Bounds on the strength of the ³A₂ → ³B₂ line of triplet NF

NF has a bond of 1.32 Å, with z pointing from N to F. Ĥ is the Coulomb Hamiltonian of 12 electrons (4 more are frozen) in 8 orbitals: 3σ² 4σ² 1π⁴ 5σ² 2π² of Hartree–Fock (ROHF) in cc-pVTZ, and the virtual combination closest to the STO-3G space. Its rounded integrals define a finite-basis problem, not the continuum one. Energies are in mEh, with totals counted from E(ROHF) = −153.827 Eh. The spin-averaged Fock levels are 3σ −1690 (82% on F), 4σ −1030 (60% on N), 1π −732 (94% on F), 5σ −674 (59% on N), 2π −189 (94% on N) and 6σ 459 (64% on N). Percentages are uncertified weights of orbitals on atoms and, below, of vectors in excitations i → a of the ROHF determinant (only the largest are listed). The active orbitals are then relaxed to minimize the mean energy of the two states below (CASSCF), and keep their names.

ψ₀ is the lowest of 96 ³A₂ states and ψ₁ the lowest of 96 ³B₂ states (in C₂v), ω above it. In the full point group, either may be one component of a degenerate level. Bound T = |⟨ψ₁|Σx|ψ₀⟩|, with the sum over electrons, in bohr, and this component's oscillator strength f = ⅔ωT² (ω in Eh), given sharp floors under the next level of each symmetry. The trial pairs φ₀, φ₁ start from the determinant with ROHF's occupations and its best combination of single excitations (rank 0/1), and are improved by the Ritz method in their Krylov spaces. Bounds are rounded outwards. Widths are taken from the printed bounds; other table entries, intermediate steps and diagnostics use unrounded values.

As an exception, the bounds on f come from the printed ones on T and ω. The sines s₀ and s₁ and the margin e are rounded up, and the percentage after “at least” down.

ψ₁ is 92% 5σ → 2π. The second levels, rounded down and proved by untimed Cholesky factorizations, are β = 301 for ³A₂ (89% 1π → 2π) and 321 for ³B₂ (77% 2π → 6σ). Filling the highest eigenvalues of x in these orbitals, 0.78, 0.58, 0, 0, 0, 0 and −0.58, with 12 electrons gives ‖Σx‖ ≤ 2.2.

A trial state with mean energy E and spread σ is within an angle tan θ ≤ σ/(β − E) of its target; call the resulting sines s₀ and s₁. Let t = |⟨φ₁|Σx|φ₀⟩|, and let Δ_j = √(‖Σx φ_j‖² − t²) be the size of whatever else the operator makes of φ_j. Splitting each ψ along and across its φ, Cauchy–Schwarz puts T within e = s₁Δ₀ + s₀Δ₁ + s₀s₁‖Σx‖ of t cos θ₀ cos θ₁.

At Krylov 4, tan θ₀ ≤ 44.85/(301 + 49.4) and tan θ₁ ≤ 26.98/(321 − 218.1), so s₀ = 0.127 and s₁ = 0.254. There t = 0.4723, Δ₀ = 0.576 (83% 4σ → 2π and 6.9% 2π → 6σ) and Δ₁ = 0.259 (60% 5σ → 6σ and 22% 1π → 2π). So e = 0.254×0.576 + 0.127×0.259 + 0.127×0.254×2.2 ≈ 0.250, and T lies between 0.9595×0.4723 − e and 0.4723 + e, in [0.20, 0.73]. Temple's corrections σ²/(β − E) are 5.74 and 7.07, which put ω in [260, 274] about E₁ − E₀ = 267.6.
trial pair | dimensions | ms | t | Δ₀ | Δ₁ | s₀ | s₁ | T | ω | f
rank 0/1 | 1/7 | 0.4 | 0.4848 | 0.589 | 0.240 | 0.732 | 0.984 | [0, 2.9] | [−1299, 598] | ≤ 3.4
Krylov 2 | 2/2 | 0.4 | 0.4799 | 0.582 | 0.251 | 0.346 | 0.771 | [0, 1.7] | [125, 313] | [0, 0.61]
Krylov 4 | 4/4 | 0.8 | 0.4723 | 0.576 | 0.259 | 0.127 | 0.254 | [0.20, 0.73] | [260, 274] | [0.006, 0.098]
Krylov 6 | 6/6 | 1 | 0.4658 | 0.577 | 0.263 | 0.0645 | 0.118 | [0.36, 0.57] | [267.1, 270.1] | [0.023, 0.059]
Krylov 8 | 8/8 | 2 | 0.4597 | 0.581 | 0.264 | 0.0294 | 0.0545 | [0.415, 0.503] | [268.53, 269.15] | [0.030, 0.046]
Krylov 12 | 12/12 | 2 | 0.4567 | 0.584 | 0.264 | 0.00179 | 0.00683 | [0.4522, 0.4613] | [268.866, 268.873] | [0.0366, 0.0382]
Krylov 16 | 16/16 | 3 | 0.4562 | 0.584 | 0.264 | 0.000136 | 0.00197 | [0.4550, 0.4575] | [268.870, 268.871] | [0.03710, 0.03752]
Krylov 24 | 24/24 | 4 | 0.4562 | 0.584 | 0.264 | 8.27×10⁻⁷ | 0.000132 | [0.45611, 0.45628] | [268.870, 268.871] | [0.037289, 0.037318]

At Krylov 16, 97% of e comes from the upper state's angle alone; the upper state is 103 below its β, and the lower one 352. At Krylov 24, where one trial state is all but exact, T's interval, of first order in the errors, is 0.037% of its middle wide, while ω's, of second order, is 0.00037%. This space has no diffuse or outer correlating orbitals, so the real line can lie far from the model's. The starting pair gives f = 0.0407, at least 9.0% too high.